Magnetization steps of spins 1 on a 3×5 grid

All 15 sites have spin s = 1. H = Σ J Sᵢ·Sⱼ over 22 bonds:
J = 1 on the path 1–2–…–5, the path 6–7–…–10, the path 11–12–…–15, 1–6, 2–7, 3–8, 4–9, 5–10, 6–11, 7–12, 8–13, 9–14, 10–15
Bound the lowest energy E(S) of each total spin. With M the total Sᶻ, which M are provably the ground state's in H − hM?

Bounds on E(S) are rounded outwards (lower ones down, upper ones up), and the largest ε is rounded up. Gaps, steps and percentages come from the printed numbers.

The polarized state has E(15) = 22×1 = 22. A magnon Σ uᵢS⁻ᵢ lowers this by ε if εuᵢ = Σⱼ J sⱼ(uᵢ − uⱼ). Here Σⱼ J sⱼ is 2 on {1,5,11,15}, 3 on {2,3,4,6,10,12,13,14} and 4 on {7,8,9}, which leads to ε(ε − 1)(ε − 3)(ε² − 3ε + 1)(ε² − 5ε + 5)²(ε² − 7ε + 11)(ε² − 9ε + 19)(ε² − 11ε + 29) = 0. The largest ε is the top root of ε² − 11ε + 29, just under 6.6181. With each spin split into 2s spins 1/2, magnons are bosons whose hard cores and SᶻSᶻ repulsion (J > 0) only raise the energy, so E(15 − k) ≥ 22 − 6.6181k, and ε is the saturation field.

For S = 5, split H − 2M into solvable pieces, whose minima add up to a lower bound. S(A) sums the spins on the sites A, and a ⊗ b → c gives the sizes of two spins and of their sum. M′ is a piece's own M:
  0.5 S₁·S₂ − 0.5M′ is least at 1 ⊗ 1 → 0: 0.5×(−2) − 0.5×0 = −1; likewise S₄·S₅, S₁₁·S₁₂ and S₁₄·S₁₅
  0.5 S₂·S₃ − 0.5M′ is least at 1 ⊗ 1 → 0: 0.5×(−2) − 0.5×0 = −1; likewise S₃·S₄, S₁₂·S₁₃ and S₁₃·S₁₄
  0.5 S₆·S(1,11) − M′ is least at 1 ⊗ 2 → 1: 0.5×(−3) − 1×1 = −2.5; likewise S₁₀·S(5,15)
  0.5 S(1,7)·S(2,6) − 0.5M′ is least at 2 ⊗ 2 → 0: 0.5×(−6) − 0.5×0 = −3; likewise S(4,10)·S(5,9), S(6,12)·S(7,11) and S(9,15)·S(10,14)
  0.5 S(2,8)·S(3,7) − 0.5M′ is least at 2 ⊗ 2 → 0: 0.5×(−6) − 0.5×0 = −3; likewise S(3,9)·S(4,8), S(7,13)·S(8,12) and S(8,14)·S(9,13)
Bonds in several pieces get their full J: 2×0.5 = 1 on 1–2, 1–6, 2–3, 2–7, 3–8, 6–7, 7–8 (and bonds equivalent by symmetry). The pieces' fields total 1 + 2×0.5 = 2 on 1, 5, 6, 10, 11, 15; 4×0.5 = 2 on 2, 3, 4, 7, 8, 9, 12, 13, 14. The sum is −4×1 − 4×1 − 2×2.5 − 4×3 − 4×3 = −37, so at M = S, E(S) ≥ −37 + 2S.

A moment bound minimizes ⟨H⟩ requiring only ⟨O†O⟩ ≥ 0 for spin polynomials O of a given degree, and that S² acts as S(S+1) in the moments used. From degree 2 it also uses two facts about a sector's lowest state: ⟨[H, Sᵢ·Sⱼ×Sₖ]⟩ = 0, and ⟨[O, [H, O]]⟩ ≥ 0 for O = Σ c Sᵢ·Sⱼ. At S = 5 the sizes are 34 (<0.1 s) and 1509 (6 s) moments. Certified bounds on E(S), with the pieces retuned for each S:
S | multiplets | magnons ≥ | pieces ≥ | degree 1 ≥ | degree 2 ≥ | trial ≤
14 | 14 | 15.381 | 15.125 | −5.071 | 15.205 | 15.382
13 | 105 | 8.763 | 8.300 | −10.451 | 9.095 | 9.406
12 | 545 | 2.145 | 2.272 | −15.404 | 3.568 | 3.983
11 | 2170 | −4.473 | −3.500 | −19.943 | −1.435 | −0.943
10 | 6993 | −11.091 | −8.400 | −24.076 | −5.957 | −5.417
9 | 18,837 | −17.709 | −13.200 | −27.812 | −10.032 | −9.466
8 | 43,290 | −24.327 | −17.334 | −31.157 | −13.680 | −13.111
7 | 85,995 | −30.945 | −21.000 | −34.116 | −16.913 | −16.361
6 | 148,785 | −37.563 | −24.131 | −36.695 | −19.738 | −19.219
5 | 224,796 | −44.181 | −27.000 | −38.896 | −22.159 | −21.685
4 | 295,659 | −50.800 | −29.000 | −40.724 | −24.177 | −23.758
3 | 334,425 | −57.418 | −29.000 | −42.183 | −25.792 | −25.437
2 | 315,420 | −64.036 | −29.000 | −43.274 | −26.996 | −26.715
1 | 227,475 | −70.654 | −29.000 | −44.001 | −27.752 | −27.583
0 | 83,097 | −77.272 | −29.000 | −41.823 | −26.944 | −26.575

Relative to the spectrum's width, about 22 + 27.583 = 49.583, the worst gaps to the trial energies are 102% for magnons (at S = 0), 11% for pieces (at S = 5), 41% for degree 1 (at S = 14) and 1.1% for degree 2 (at S = 8).

M = S is lowest wherever its trial energy − hS is below the lower bound − hS′ of every other spin S′. That proves these steps below saturation:
  M = 1 between h = 0 and −26.996 + 27.583 = 0.587
  M = 13 between h = 9.406 − 3.568 = 5.838 and 15.381 − 9.406 = 5.975
  M = 14 between h = 15.382 − 9.095 = 6.287 and 22 − 15.382 = 6.618
The widest of these, at 1/15 of the full M, spans 8.9% of the saturation field. With the upper and lower bounds swapped, the same test shows that S = 0 is never lowest at any h ≥ 0. The table leaves M = 2, 3, 4, 5, 6, 7, 8, 9, 10, 11 and 12 undecided. The graph is bipartite, so Lieb–Mattis gives S = 1 at h = 0 without any numerics.